Three strictly correlated dipoles in a harmonic wire

On a continuous line, ρ is the density of oscillator levels of unit length, occupied by 1 in n = 0 and 2 in n = 1. Pairs at distance d repel with w = 1/d³. V is the least mean repulsion of any plan, a joint distribution of the three positions with density ρ.

Bounds on the repulsion are rounded outwards (lower ones down, upper ones up), but the terms of a sum to the nearest. Gaps come from the printed numbers.

Let N(x) be the mean number to the left of x. For falling, convex w, Seidl's plan is optimal (Colombo, De Pascale and Di Marino): draw t uniformly from (0, 1), and put the dipoles where N(x) = t, t + 1 and t + 2. It keeps the count in every interval as steady as whole numbers allow. Here the dipoles' territories meet at x = −0.67 and 0.67.

To bound its energy, cut t into K equal slices. Since w is convex, a pair's mean repulsion in a slice is at least w at its mean distance (Jensen), and at most the chord of w there, drawn across all distances that the positions' ranges allow (w at the least, if they are unbounded). For K = 5, with the chords from unrounded positions:
t | ranges of the positions | mean positions | repulsion ≥ | ≤
0 to 0.2 | −∞ to −1.55, −0.67 to −0.45, 0.67 to 0.86 | −1.86, −0.56, 0.76 | 0.455 + 0.056 + 0.435 ≥ 0.94 | 2.04
0.2 to 0.4 | −1.55 to −1.26, −0.45 to −0.17, 0.86 to 1.05 | −1.3968, −0.3194, 0.9536 | 0.800 + 0.077 + 0.485 ≥ 1.36 | 1.86
0.4 to 0.6 | −1.26 to −1.05, −0.17 to 0.17, 1.05 to 1.26 | −1.153, 0.000, 1.153 | 0.652 + 0.082 + 0.652 ≥ 1.38 | 1.92
0.6 to 0.8 | −1.05 to −0.86, 0.17 to 0.45, 1.26 to 1.55 | −0.9536, 0.3194, 1.3968 | 0.485 + 0.077 + 0.800 ≥ 1.36 | 1.86
0.8 to 1 | −0.86 to −0.67, 0.45 to 0.67, 1.55 to ∞ | −0.76, 0.56, 1.86 | 0.435 + 0.056 + 0.455 ≥ 0.94 | 2.04

Averaging over the slices, with the last upper bound standing for V in gap/V:
K | V ≥ | V ≤ | gap/V | time
1 | 1.15 | no bound | – | <0.01 s
2 | 1.16 | 10.66 | 776% | 0.01 s
5 | 1.196 | 1.944 | 61% | 0.02 s
20 | 1.221 | 1.268 | 3.8% | 0.06 s
100 | 1.22401 | 1.22651 | 0.20% | 0.3 s
500 | 1.224205 | 1.224382 | 0.014% | 1 s

The dual certificate is the Kantorovich potential u, whose slope at x is the leftward force from the other dipoles when one is at x. With u(−∞) = 0, uncertified and from unrounded positions:
x | ρ | N(x) | the others | u′ | u
−2 | 0.18 | 0.048 | −0.6, 0.7 | 0.88 | 0.46
−1.5 | 0.59 | 0.229 | −0.4, 0.9 | 2.27 | 1.23
−1 | 1.0 | 0.651 | 0.3, 1.3 | 1.32 | 2.25
−0.5 | 0.88 | 1.159 | −1.6, 0.8 | −0.82 | 2.59
0 | 0.56 | 1.500 | −1.2, 1.2 | 0.00 | 2.17
0.5 | 0.88 | 1.841 | −0.8, 1.6 | 0.82 | 2.59
1 | 1.0 | 2.349 | −1.3, −0.3 | −1.32 | 2.25
1.5 | 0.59 | 2.771 | −0.9, 0.4 | −2.27 | 1.23
2 | 0.18 | 2.952 | −0.7, 0.6 | −0.88 | 0.46